13 repelling beads joined by 20 springs

Classical beads a to m move in three dimensions. Each of the springs ab, ah, ak, bc, bi, bl, cd, de, dl, dm, ef, ek, fg, fj, fm, gh, gk, hi, hj, kl has the energy r²/2, and each of the 78 pairs of beads adds 1/r, r being their distance. Springs can cross. Enclose the lowest energy E₀.

Bounds are rounded outwards (lower ones down, upper ones up), the best c down, and energies in other dimensions up. Gaps come from the printed bounds.

For any w > 0, 1/r ≥ m(w) − wr²/2 with m = (3/2)w^(1/3), and equality at w = 1/r³. Giving each pair a weight w leaves Σ m(w) plus a quadratic form in the positions, with the matrix Ω = L − L(w), where L is the springs' graph Laplacian and L(w) that of the weights. So Ω ⪰ 0 proves E₀ ≥ Σ m(w).

Equal weights. The degrees are 3, 4, 2, 4, 3, 4, 3, 4, 2, 2, 4, 3, 2, and det(λ − L) = λ(λ − 1)²(λ − 2)(λ − 3)(λ − 4)(λ² − 8λ + 14)²(λ³ − 13λ² + 50λ − 52). Its lowest nonzero root, 1, must cover the eigenvalue 13w of L(w), so w = 0.07692 (rounded down) and E₀ ≥ 49.75.

Paths. There are 20, 30, 20, 8 pairs at graph distances D = 1, 2, 3, 4. Try w = c/D³. By Cauchy–Schwarz a pair's r² is at most D times the sum of r² along a shortest path, so it loads each spring there by c/D², shared equally among such paths. The loads, divided by c, are
bc bi cd dm fj fm hi hj: 1 + 3/4 + 3/9 + (11/6)/16 = 2.1979
ab ah bl de dl ef fg gh: 1 + 3/4 + 3/9 + (3/2)/16 = 2.1771
ak ek gk kl: 1 + 3/4 + 3/9 + (4/3)/16 = 2.1667
Loads up to 1 keep Ω ⪰ 0, so c ≈ 0.4550. The unrounded c gives m ≈ 1.1537, 0.5768, 0.3846, 0.2884 and E₀ ≥ 50.37. Testing Ω directly allows c = 0.5729, for 54.40.

Free weights. E is convex in the Gram matrix of the beads, so its minimum in 12 dimensions is easy to find, and its unrounded distances give the best w, here rounded down.
pairs | D | r | w | m
ab ah bl de dl ef fg gh | 1 | 1.349 | 0.406 | 1.1107
ak ek gk kl | 1 | 1.324 | 0.431 | 1.1331
bc bi cd dm fj fm hi hj | 1 | 1.441 | 0.334 | 1.0407
ac aj ce ej gi gm il lm | 2 | 2.611 | 0.0561 | 0.5742
ae gl | 2 | 2.476 | 0.0658 | 0.6056
ag al eg el | 2 | 1.751 | 0.186 | 0.8562
ai cl em gj | 2 | 1.488 | 0.303 | 1.0075
bd bh df fh | 2 | 2.150 | 0.1 | 0.6962
bk dk fk hk | 2 | 1.980 | 0.128 | 0.7560
ci cm ij jm | 2 | 2.629 | 0.055 | 0.5704
ad af be bg dg eh fl hl | 3 | 2.673 | 0.0523 | 0.5610
bj bm cf ch di dj fi hm | 3 | 3.173 | 0.0312 | 0.4722
ck ik jk km | 3 | 2.602 | 0.0567 | 0.5763
am cg ei jl | 4 | 3.379 | 0.0259 | 0.4438
bf dh | 4 | 3.040 | 0.0355 | 0.4930
cj im | 4 | 3.718 | 0.0194 | 0.4030
Ω has the diagonal 0.774, 1.99, 0.642, 1.99, 0.774, 1.99, 0.774, 1.99, 0.642, 0.642, 1.537, 0.774, 0.642, and exact elimination finds only the positive pivots 0.774, 1.53, 0.385, 0.998, 0.527, 1.40, 0.427, 1.05, 0.07, 0.008, 0.02, 0.004. So E₀ ≥ 57.231. Weights of 14 digits (0.02 s) give 57.272904, and with the best of 150 descents in 3D,
57.272904 ≤ E₀ ≤ 57.272905.

Relative to the upper bound, the gap is 13% with equal weights, 12% with paths, 5.0% with the best c and under 0.0001% with free weights. The relaxed optimum spans 3 dimensions (numerically), with Σx² = 14.6, 14.6, 4.99 along its principal axes. The best energies found in 1D (81.7913) and in 2D (58.3328) obey the same bound.